Weighted clusters for the transverse-field Ising antiferromagnet on a bond-depleted triangular lattice, J = (1, 0.4, 1), h = 1.5

Spins 1/2 with Pauli matrices X, Y, Z sit on an infinite triangular lattice with 2/9 of its bonds removed. Its 2D cell has three sites (A, B1, B2), and B1(−1,1) is B1 shifted by (−1,1) cells. Each cell's seven bonds form three symmetry classes:
class 1, J₁ = 1: A–B1(−1,1), A–B2(1,0) (making three-site paths)
class 2, J₂ = 0.4: B1–B2 (making dimers)
class 3, J₃ = 1: A–B1, A–B1(0,1), A–B2, A–B2(0,1) (making one-dimensional strands)
H = Σ J ZᵢZⱼ − h Σ Xᵢ counts each bond once, with h = 1.5. Bound the ground-state energy per site, e.

Bounds are rounded outwards (lower ones down, upper ones up). Gaps and percentages come from the printed numbers.

Let z₁, z₂, z₃ be the means of ⟨ZZ⟩ over each class and x(A), x(B) those of ⟨X⟩ over each letter's sites. Then e = (2/3)z₁ + (2/15)z₂ + (4/3)z₃ − 0.5 x(A) − x(B). A site's X term anticommutes with its half of its bonds, of norm 3 at an A site and 1.7 at a B site. Their squares add, so e ≥ −(1/3)√(1.5² + 3²) − (2/3)√(1.5² + 1.7²) ≥ −2.6295.

Any state bounds e from above. These repeat a unit along the given cell vectors, perhaps with commuting or disjoint gates on top, so that interval arithmetic can evaluate them on the infinite lattice.
optimized unit | repeated by | e ≤
three unentangled spins | (1,0) (0,1) | −2.2028
three spins with 7 commuting gates exp(−iθSᶻSᶻ), one a bond, in local axes | (1,0) (0,1) | −2.2063
one 15-site cluster | (2,−1) (1,−3) | −2.2054
one 15-site cluster joined by three 4-site and one 3-site gate | (2,−3) (1,1) | −2.2062

For Anderson's cluster bound, spread one cell's total couplings, 2 for z₁, 0.4 for z₂, 4 for z₃, −1.5 for x(A) and −3 for x(B), over the matching terms in a cluster, to make an operator W. Averaged over its symmetry copies, ⟨W⟩ = 3e in the ground state, so e ≥ λ/3 for its lowest eigenvalue λ. The weights can be tuned, and other terms added with weights that cancel over equivalent places, since neither changes that average. These are five of 37 clusters tried with tuned weights, each the best trade-off of bound and simplicity in its size range, except II, picked as a weaker contrast:
I, a class-2 bond with its four neighbours: B1, B2, A, A(0,−1), A(−1,0), A(1,−1)
II, a class-1 bond with three of its eight neighbours and one further site: A, B1(−1,1), B2(−1,1), A(−2,1), B1, B1(0,1)
III, a square with four of its ten neighbours: A, B1, A(1,−1), B2(1,0), B2, B1(1,0), A(1,0), A(0,−1)
IV, A with its six neighbours and four further sites: A, B2(1,0), B1(−1,1), B1, B2, B1(0,1), B2(0,1), A(1,0), A(−1,0), A(1,−1), A(−1,1)
V, A with its six neighbours and six further sites: A, B2(1,0), B1(−1,1), B1, B2, B1(0,1), B2(0,1), A(0,1), A(0,−1), A(1,0), A(−1,0), A(1,−1), A(−1,1)

The table has certified lower bounds on e, with the number of free weights in brackets. The gap is from a row's best bound to the best trial state's energy, relative to that energy's magnitude, 2.2063.
cluster | sites | bonds by class | equal weights | tuned weights | added pair terms | added three-site terms | gap | seconds
I | 6 | 2+1+4 | −2.2276 | −2.2174 (1) | none free | none free | 0.50% | 0.2
II | 6 | 2+1+2 | −2.5163 | −2.4295 (4) | −2.4284 (9) | −2.4283 (23) | 10% | 0.2
III | 8 | 2+2+8 | −2.2561 | −2.2118 (5) | −2.2113 (14) | −2.2112 (48) | 0.22% | 0.8
IV | 11 | 6+2+8 | −2.2485 | −2.2082 (4) | −2.2078 (8) | −2.2077 (22) | 0.063% | 1
V | 13 | 6+2+12 | −2.2244 | −2.2077 (6) | −2.2068 (21) | not run | 0.023% | 10
On V, tuned weights close 92% of the gap from −2.2244 and added pair terms 5.0%.

Number the sites of III from 1 to 8. Each row's terms share its weight evenly.
for | terms | equal weight | mean in a ground state of that W | tuned weight
z₁ | 1–4, 2–3 | 2 | −0.884 | 2
z₂ | 2–5, 4–6 | 0.4 | 0.608 | 0.4
z₃ | 1–2, 3–4 | 1 | −0.874 | 1.9
z₃ | 1–5, 3–6 | 1 | −0.662 | 0.7
z₃ | 2–8, 4–7 | 1 | −0.795 | 1.2
z₃ | 5–8, 6–7 | 1 | −0.641 | 0.2
x(A) | 1, 3 | −0.75 | 0.260 | −1.2
x(A) | 7, 8 | −0.75 | 0.487 | −0.3
x(B) | 2, 4 | −1.5 | 0.415 | −2.7
x(B) | 5, 6 | −1.5 | 0.725 | −0.3
Equal weights let z₃ be −0.874 on 1–2 but −0.641 on the equivalent 5–8. Tuning gives these two terms the weights 0.95 and 0.10, and both means become −0.808 in a mixture of the tuned W's lowest states. With these rounded weights, interval Cholesky factorization proves W ≥ −6.6362, so e ≥ −2.2121. The table's −2.2118 comes from a separate certificate, with the weights tuned to seven decimals.

The best lower bound is the table's entry for V with added pair terms, whose certificate isn't printed. So −2.2068 ≤ e ≤ −2.2063. Diagonalizing 12 sites with periods (2,−1) (0,2) gives an uncertified −2.2067.

Retuning cluster IV, without added terms, at other values of h gives these bounds, beside some of its uncertified means:
h | e ≥ | x(A) | x(B)
0 | −1.8667 | 0.00 | 0.00
0.5 | −1.9056 | 0.09 | 0.19
1 | −2.0204 | 0.18 | 0.36
2 | −2.4698 | 0.46 | 0.67
2.5 | −2.8138 | 0.67 | 0.82
3.5 | −3.6829 | 0.89 | 0.95
Used as a trial state at another h, the original ground state has energy e + (−(1/3)x(A) − (2/3)x(B))(h − 1.5), which can't be below that row's bound. Since e ≤ −2.2063, h = 2 gives (1/3)x(A) + (2/3)x(B) ≤ (−2.4698 + 2.2063)/(−0.5) ≤ 0.527 and h = 1 gives (1/3)x(A) + (2/3)x(B) ≥ (−2.0204 + 2.2063)/0.5 ≥ 0.371.